H in a harmonic well and in an electric field of 0.0008, m = 2: a two-sided bound from Temple's inequality, and the terms that raise the lower bound

An electron moves at distance r from a nucleus of charge 1 fixed at the origin. A harmonic trap centred on the origin has frequency 0.008 along z and 0 across. An electric field of 0.0008 is parallel to z. E is the lowest level with angular momentum 2 about the z axis. In atomic units
  H = −∇²/2 + V, with V = −1/r + z/1250 + z²/31250.
The task is to bound E from both sides, without a basis set. Proved bounds are rounded outwards at each step, starting from unrounded values. The window and the final percentages come from the printed energies, and a number after “at most” is rounded up.

The configurations are |z| ≤ r. The lowest state is unique and has no nodes beyond those that its symmetry forces, so it is χ times a function of r and z, where χ = (x + iy)². As ∇²χ = 0, ∇²(χf) = χΔf, where Δf = ∇²f + 2∇χ·∇f/χ. Then
  |∇r|² = 1, |∇z|² = 1, ∇r·∇z = z/r, Δr = 6/r, Δz = 0.

Let E₁ be the next level among states of this form, or the start of their continuum if there is none. On these states (H − E)(H − E₁) ≥ 0, as no level lies between. For a trial state with mean ⟨H⟩ < E₁ and variance σ² = ⟨H²⟩ − ⟨H⟩², that gives
  ⟨H⟩ − σ²/(E₁ − ⟨H⟩) ≤ E ≤ ⟨H⟩ (Temple's inequality).
E₁ may be replaced by a proved lower bound that is still above ⟨H⟩, but not by a variational estimate, which is too high. So first bound E₁ from below.

Share the kinetic energy between K = −κ∇²/2 − 1/r and L = −η²∇²/2 + z/1250 + z²/31250, with κ + η² = 1.
Take K first. This is hydrogen-like, with levels −1/(2κn²), and among all states with this angular momentum about the axis there is one with n = 3 below those with n = 4. So its two lowest levels are at least K₀ = −1/(18κ) and K₁ = −1/(32κ).
Now take L. This is an oscillator with frequencies 0 across the axis and 0.008η along it, whose potential is lowest at −0.005. Motion across the axis is free, so the spectrum is continuous from its lowest point. So its two lowest levels are at least L₀ = 0.004η − 0.005 and L₁ = 0.004η − 0.005.
By Weyl's inequality, E₁ is at least K₁ + L₀ and at least K₀ + L₁. Scan η from 0 to 0.95 in steps of 0.05. Some of the results, including the best, are:
  η | K₁ + L₀ | K₀ + L₁
  0 | −0.0363 | −0.0606
  0.3 | −0.0382 | −0.0649
  0.6 | −0.0515 | −0.0895
  0.9 | −0.1659 | −0.2938
  0.05 | −0.0362 | −0.0605
The best is η = 0.05, which proves E₁ ≥ −0.0362.

Another way is to use 1/r ≤ 1/ρ, where ρ is the distance from the axis. The motions along and across the axis then separate. Across it, there is a two-dimensional hydrogen-like atom, with levels −1/(2n²), and with this angular momentum the lowest two have n = 5/2 and 7/2, and are −2/25 and −2/49. Along it, there is an oscillator of frequency 0.008, whose two lowest levels of this symmetry are −0.001 and 0.007. Exciting one or the other gives at least −0.0419 or −0.0730, which proves E₁ ≥ −0.0730.

The better of these is E₁ ≥ −0.0362. Now take ψ = χP exp(−S). For any function g,
  H(χg exp(−S)) = χ(Wg + ∇S·∇g − Δg/2) exp(−S), with W = V + ΔS/2 − |∇S|²/2.
The variance is the mean square of Hψ/ψ − ⟨H⟩, the deviation of the local energy. Each round shows how much of it lies in a few regions, but chooses its term by scanning a fixed list of 15 terms for P and 3 for S. A constant in a denominator is tried at two values, and the better is used. Terms are ranked by the lower bound that they give. The best term, one of the next four, the one with the lowest ⟨H⟩ and a few drawn at random are shortlisted and optimized more thoroughly, and the best of them is kept. A large variational calculation, which is no part of the proof, is done first to set the regions and the constants, to measure gains and to judge when to stop.
The tables below are only computed. Those of the shortlists use unrounded values, and leave out near-ties with the best. For each state that is kept, P is optimized again after S is rounded, and ⟨H⟩ and σ² are enclosed by quadrature with rigorous error bounds.

Start with S = 0.337r and P = 1. The local energy is
  W = 0.011/r − 0.0567845 + 0.0008z + 0.000032z²,
so its mean and variance follow from those of its terms, which are shown rounded:
  term | mean | covariances with the terms so far
  1/r | 0.112333 | 0.002524
  z | 0.0000 | 0.0000, 17.61
  z² | 17.610 | −0.495, 0.0, 852.9
Then ⟨H⟩ ≈ −0.0549853 and σ² ≤ 1.22×10⁻⁵. Temple's correction is at most 1.22×10⁻⁵/0.0187 ≤ 6.53×10⁻⁴, which proves −0.055639 ≤ E ≤ −0.054985.

Round 1. Of four regions, which may overlap, those with the most variance are:
  region | probability | share of σ² | mean deviation there
  r > 15 | 12% | 33% | 0.0003
  z < −8 | 3% | 8% | −0.0057
  z > 5 | 11% | 49% | 0.0068
With S = αr, some shortlisted terms for P have these values of ∇S·∇g − Δg/2:
  g = r²z: 3αrz − 9z
  g = r³: 3αr² − 12r
  g = rz: 2αz − 4z/r
  g = z: αz/r
With all the parameters optimized again for each shortlisted term:
  term | its coefficient | ⟨H⟩ | σ² | lower bound
  r²z in P | −0.000055 | −0.0552047 | 6.73×10⁻⁶ | −0.055559
  r³ in P | −0.000023 | −0.0549441 | 1.23×10⁻⁵ | −0.055599
  z² in S | 0.00099 | −0.0549969 | 1.08×10⁻⁵ | −0.055570
  r² in S | 0.00066 | −0.0549612 | 1.21×10⁻⁵ | −0.055604
  rz in P | −0.0018 | −0.0553518 | 1.87×10⁻⁶ | −0.055449
  z in P | −0.022 | −0.0553551 | 1.32×10⁻⁶ | −0.055424
Keep z in P. Rounded, S = 0.334r and P = 1 − 0.022z.
Then ⟨H⟩ ≈ −0.05535426 and σ² ≤ 1.34×10⁻⁶. Temple's correction is at most 1.34×10⁻⁶/0.0191 ≤ 7.02×10⁻⁵, which proves −0.0554245 ≤ E ≤ −0.0553542.

Round 2. Of four regions, which may overlap, those with the most variance are:
  region | probability | share of σ² | mean deviation there
  r < 6 | 11% | 15% | 0.0001
  r > 15 | 13% | 54% | within ±0.00005
  z > 5 | 8% | 54% | 0.0022
With S = αr, some shortlisted terms for P have these values of ∇S·∇g − Δg/2:
  g = z³/r: −3z/r + 5z³/r³ + 2αz³/r²
  g = 1/(20 + r): 3/(r(20 + r)²) − α/(20 + r)² − 1/(20 + r)³
  g = z/(20 + r): αz/(r(20 + r)) + 4z/(r(20 + r)²) − αz/(20 + r)² − z/(20 + r)³
  g = r²: 2αr − 7
With all the parameters optimized again for each shortlisted term:
  term | its coefficient | ⟨H⟩ | σ² | lower bound
  z³/r in P | −0.00024 | −0.05535724 | 1.23×10⁻⁶ | −0.0554215
  1/(20 + r) in P | −310 | −0.05534202 | 1.25×10⁻⁶ | −0.0554075
  z/(20 + r) in P | 0.87 | −0.05538171 | 1.16×10⁻⁷ | −0.0553877
  r² in P | −0.00038 | −0.05534628 | 1.26×10⁻⁶ | −0.0554123
  r²z in P | −0.000033 | −0.05537816 | 3.94×10⁻⁷ | −0.0553987
Keep z/(20 + r) in P. Rounded, S = 0.3337r and P = 1 − 0.055z + 0.87z/(20 + r).
Then ⟨H⟩ ≈ −0.055381495 and σ² ≤ 1.22×10⁻⁷. Temple's correction is at most 1.22×10⁻⁷/0.0191 ≤ 6.39×10⁻⁶, which proves −0.05538789 ≤ E ≤ −0.05538149.

Round 3. Of four regions, which may overlap, those with the most variance are:
  region | probability | share of σ² | mean deviation there
  r > 15 | 13% | 46% | 0.00003
  z < −8 | 5% | 40% | 0.00065
  z > 5 | 7% | 14% | 0.00015
With S = αr, some shortlisted terms for P have these values of ∇S·∇g − Δg/2:
  g = z/(5 + r): αz/(r(5 + r)) + 4z/(r(5 + r)²) − αz/(5 + r)² − z/(5 + r)³
  g = z²/r: −1/r + 4z²/r³ + αz²/r²
With all the parameters optimized again for each shortlisted term:
  term | its coefficient | ⟨H⟩ | σ² | lower bound
  z/(5 + r) in P | −0.095 | −0.055381779 | 9.88×10⁻⁸ | −0.05538693
  z² in S | 0.00022 | −0.055382657 | 5.79×10⁻⁸ | −0.05538568
  z²/r in P | −0.0011 | −0.055382356 | 8.85×10⁻⁸ | −0.05538697
  r³ in P | −0.0000019 | −0.055381596 | 1.15×10⁻⁷ | −0.05538760
Keep z² in S. Rounded, S = 0.3335r + 0.0002z² and P = 1 − 0.0524z + 0.83z/(20 + r).
Then ⟨H⟩ ≈ −0.055382713 and σ² ≤ 5.71×10⁻⁸. Temple's correction is at most 5.71×10⁻⁸/0.0191 ≤ 2.99×10⁻⁶, which proves −0.05538571 ≤ E ≤ −0.05538271.

Round 4. Of four regions, which may overlap, those with the most variance are:
  region | probability | share of σ² | mean deviation there
  r > 15 | 13% | 73% | −0.00008
  z < −8 | 5% | 17% | −0.00017
  z > 5 | 7% | 35% | 0.00015
With S = αr + βz², some shortlisted terms for P have these values of ∇S·∇g − Δg/2:
  g = z³/r: −3z/r + 5z³/r³ + 2αz³/r² + 6βz³/r − 2βz⁵/r³
  g = r²: −7 + 2αr + 4βz²
  g = z/(5 + r): αz/(r(5 + r)) + 2βz/(5 + r) + 4z/(r(5 + r)²) − αz/(5 + r)² − 2βz³/(r(5 + r)²) − z/(5 + r)³
With all the parameters optimized again for each shortlisted term:
  term | its coefficient | ⟨H⟩ | σ² | lower bound
  z³/r in P | 0.000084 | −0.055382948 | 4.73×10⁻⁸ | −0.05538541
  r² in P | −0.000057 | −0.055382073 | 6.58×10⁻⁸ | −0.05538550
  z/(5 + r) in P | −0.089 | −0.055383166 | 3.45×10⁻⁸ | −0.05538496
Keep z/(5 + r) in P. Rounded, S = 0.3334r + 0.0002z² and P = 1 − 0.0604z + 1.25z/(20 + r) − 0.09z/(5 + r).
Then ⟨H⟩ ≈ −0.055383232 and σ² ≤ 3.35×10⁻⁸. Temple's correction is at most 3.35×10⁻⁸/0.0191 ≤ 1.76×10⁻⁶, which proves −0.05538500 ≤ E ≤ −0.05538323.

Round 5. Of four regions, which may overlap, those with the most variance are:
  region | probability | share of σ² | mean deviation there
  r > 15 | 13% | 85% | −0.00005
  z < −8 | 5% | 21% | −0.00003
  z > 5 | 7% | 42% | 0.00007
With S = αr + βz², some shortlisted terms for P have these values of ∇S·∇g − Δg/2:
  g = r³: −12r + 3αr² + 6βrz²
  g = rz: −4z/r + 2αz + 2βrz + 2βz³/r
  g = z²: −1 + 2αz²/r + 4βz²
  g = r: −3/r + α + 2βz²/r
With all the parameters optimized again for each shortlisted term:
  term | its coefficient | ⟨H⟩ | σ² | lower bound
  r³ in P | no gain (meaning under about 1% of what is left to gain)
  r² in P | no gain
  rz in P | no gain
  z² in P | 0.00035 | −0.055383678 | 1.05×10⁻⁸ | −0.05538423
  z³/r in P | 0.00010 | −0.055383508 | 2.05×10⁻⁸ | −0.05538457
  r in P | no gain
Keep z² in P. Rounded, S = 0.3334r + 0.00054z² and P = 1 − 0.067z + 1.51z/(20 + r) − 0.128z/(5 + r) + 0.00035z².
Then ⟨H⟩ ≈ −0.0553836926 and σ² ≤ 1.04×10⁻⁸. Temple's correction is at most 1.04×10⁻⁸/0.0191 ≤ 5.45×10⁻⁷, which proves −0.055384238 ≤ E ≤ −0.055383692.

Round 6. Of four regions, which may overlap, those with the most variance are:
  region | probability | share of σ² | mean deviation there
  r > 15 | 13% | 64% | −0.00005
  z < −8 | 5% | 28% | −0.00011
  z > 5 | 7% | 19% | 0.00002
With S = αr + βz², some shortlisted terms for P have these values of ∇S·∇g − Δg/2:
  g = z²/r: −1/r + 4z²/r³ + αz²/r² + 4βz²/r − 2βz⁴/r³
  g = 1/(300 + r²): 7/(300 + r²)² − 2αr/(300 + r²)² − 4βz²/(300 + r²)² − 4r²/(300 + r²)³
  g = z³: −3z + 3αz³/r + 6βz³
With all the parameters optimized again for each shortlisted term:
  term | its coefficient | ⟨H⟩ | σ² | lower bound
  r in P | −0.0062 | −0.0553837451 | 6.13×10⁻⁹ | −0.055384065
  z²/r in P | 0.00025 | −0.0553836384 | 1.10×10⁻⁸ | −0.055384212
  1/(300 + r²) in P | 4.1 | −0.0553836838 | 1.01×10⁻⁸ | −0.055384212
  z³ in P | no gain
  rz in P | −0.00058 | −0.0553838058 | 4.40×10⁻⁹ | −0.055384035
Keep rz in P. Rounded, S = 0.3334r + 0.0006z² and P = 1 − 0.039z + 0.684z/(20 + r) − 0.05z/(5 + r) + 0.00042z² − 0.00056rz.
Then ⟨H⟩ ≈ −0.0553837985 and σ² ≤ 4.62×10⁻⁹. Temple's correction is at most 4.62×10⁻⁹/0.0191 ≤ 2.42×10⁻⁷, which proves −0.055384041 ≤ E ≤ −0.055383798.
The last table's best bound is within the search's tolerance of the large calculation's E, so stop here.

The window is 2.4×10⁻⁷ wide. The large variational calculation gives E ≈ −0.055383884 and E₁ ≤ −0.0333 (computed). So 65% of the window lies below E, and a better bound on E₁ could cut Temple's correction by at most 14%.